Building the Kantorovich potential of three electrons on 8 sites of a triangular lattice

A finite lattice model has three electrons, at most one per site. Along two unit vectors at 60°, the sites are A (2,0), B (1,1), C (3,1), D (1,2), E (2,2), F (0,3), G (1,3), H (2,3):

   A
  B   C
   D E
  F G H

The Coulomb pair energy 120/r is rounded to w = 120, 69, 60, 45, 40 at squared distances r² = 1, 3, 4, 7, 9. The mean occupations are ρ = A 0.2, B 0.2, C 0.25, D 0.25, E 0.45, F 0.25, G 0.45, H 0.95. A plan is a mixture of configurations (lists of occupied sites) with these means, and V is the least mean repulsion of any plan. No quantum state with these occupations has less.

The pair energies are
    B  C   D   E   F   G   H
A 120 69  69  60  45  45  40
B     60 120  69  69  60  45
C         69 120  45  60  69
D            120 120 120  69
E                 69 120 120
F                    120  60
G                        120

Given any potential u on the sites, call a configuration's repulsion minus its sum of u its net energy. If c is the lowest of the 56 net energies, averaging gives V ≥ c + Σ u_i ρ_i. Start from u = 0. The lowest configuration is AFH, so V ≥ c = 45 + 40 + 60 = 145.

If every lowest configuration has at most k electrons in a set S, but ρ(S) > k, raising u on S by δ gains δ(ρ(S) − k), until a fuller configuration ties. Each step scans many sets for an S with a large gain. It lists the configurations that are lowest, then one that ties with them soonest and its present net energy.
1. S = EGH has ρ = 1.85 but gets 1 from AFH. AGH has 2 there, at 205, so δ = 60. Now u = (0, 0, 0, 0, 60, 0, 60, 60), c = 85, V ≥ 196.
2. S = CDEFGH has ρ = 2.6 but gets 2 from AFH, AGH. CFH has 3 there, at 174 − 60 = 114, so δ = 29. Now u = (0, 0, 29, 29, 89, 29, 89, 89), c = 27, V ≥ 213.4.
3. S = DE has ρ = 0.7 but gets none from AFH, AGH, CFH. AEH has 1 there, at 220 − 89 − 89 = 42, so δ = 15. Now u = (0, 0, 29, 44, 104, 29, 89, 89), c = 27, V ≥ 223.9.
4. S = BCDEGH has ρ = 2.55 but gets at most 2 from AEH, AFH, AGH, CFH, EFH. BEH has 3 there, at 234 − 104 − 89 = 41, so δ = 14. Now u = (0, 14, 43, 58, 118, 29, 103, 103), c = −1, V ≥ 231.6.
5. S = DEGH has ρ = 2.1 but gets at most 2 from AEH, AGH, BEH, CFH, EFH. DEH has 3 there, at 309 − 58 − 118 − 103 = 30, so δ = 31. Now u = (0, 14, 43, 89, 149, 29, 134, 134), c = −63, V ≥ 234.7.
6. S = BDFG has ρ = 1.15 but gets at most 1 from AEH, AGH, BEH, DEH, EFH. BGH has 2 there, at 225 − 14 − 134 − 134 = −57, so δ = 6. Now u = (0, 20, 43, 95, 149, 35, 140, 134), c = −69, V ≥ 235.6.
7. S = ABCDF has ρ = 1.15 but gets 1 from AGH, BEH, BGH, DEH, EFH. CDH has 2 there, at 207 − 43 − 95 − 134 = −65, so δ = 4. Now u = (4, 24, 47, 99, 149, 39, 140, 134), c = −73, V ≥ 236.2.
8. S = ABCDEFG has ρ = 2.05 but gets 2 from AGH, BEH, BGH, CDH, DEH, EFH. AEG has 3 there, at 225 − 4 − 149 − 140 = −68, so δ = 5. Now u = (9, 29, 52, 104, 154, 44, 145, 134), c = −83, V ≥ 236.45.
9. S = CEGH has ρ = 2.1 but gets 2 from AEG, AGH, BEH, BGH, CDH, DEH, EFH. CGH has 3 there, at 249 − 52 − 145 − 134 = −82, so δ = 1. Now u = (9, 29, 53, 104, 155, 44, 146, 135), c = −85, V ≥ 236.55.

The lowest configurations can now be mixed into ρ, and such a plan attains the bound:
probability | configuration | repulsion | sum of u
0.25 | EFH | 69 + 120 + 60 = 249 | 334
0.15 | AGH | 45 + 40 + 120 = 205 | 290
0.15 | BGH | 60 + 45 + 120 = 225 | 310
0.15 | CDH | 69 + 69 + 69 = 207 | 292
0.1 | CGH | 60 + 69 + 120 = 249 | 334
0.1 | DEH | 120 + 69 + 120 = 309 | 394
0.05 | AEG | 60 + 45 + 120 = 225 | 310
0.05 | BEH | 69 + 45 + 120 = 234 | 319
Hence V = 0.25·249 + 0.15·205 + 0.15·225 + 0.15·207 + 0.1·249 + 0.1·309 + 0.05·225 + 0.05·234 = 236.55, which is 84.12 below the mean field, Σ_{i<j} w_ij ρ_i ρ_j ≈ 320.67. Relative to that 84.12, the gap was 109% initially, 28% after step 2, 2.2% after step 5, 0.42% after step 7 and 0.12% after step 8.

An error in the potential leaves the bound valid, at this price:
change | a lowest configuration | change in c | change in Σ u_i ρ_i | loss
u_H + 5 | AGH | −5 | 4.75 | 0.25
u_H − 5 | AEG | 0 | −4.75 | 4.75
u_G + 5 | AEG | −5 | 2.25 | 2.75
u_G − 5 | BEH | 0 | −2.25 | 2.25
u_D + 5 | CDH | −5 | 1.25 | 3.75
u_D − 5 | AEG | 0 | −1.25 | 1.25
u_A + 5 | AEG | −5 | 1 | 4
u_A − 5 | BEH | 0 | −1 | 1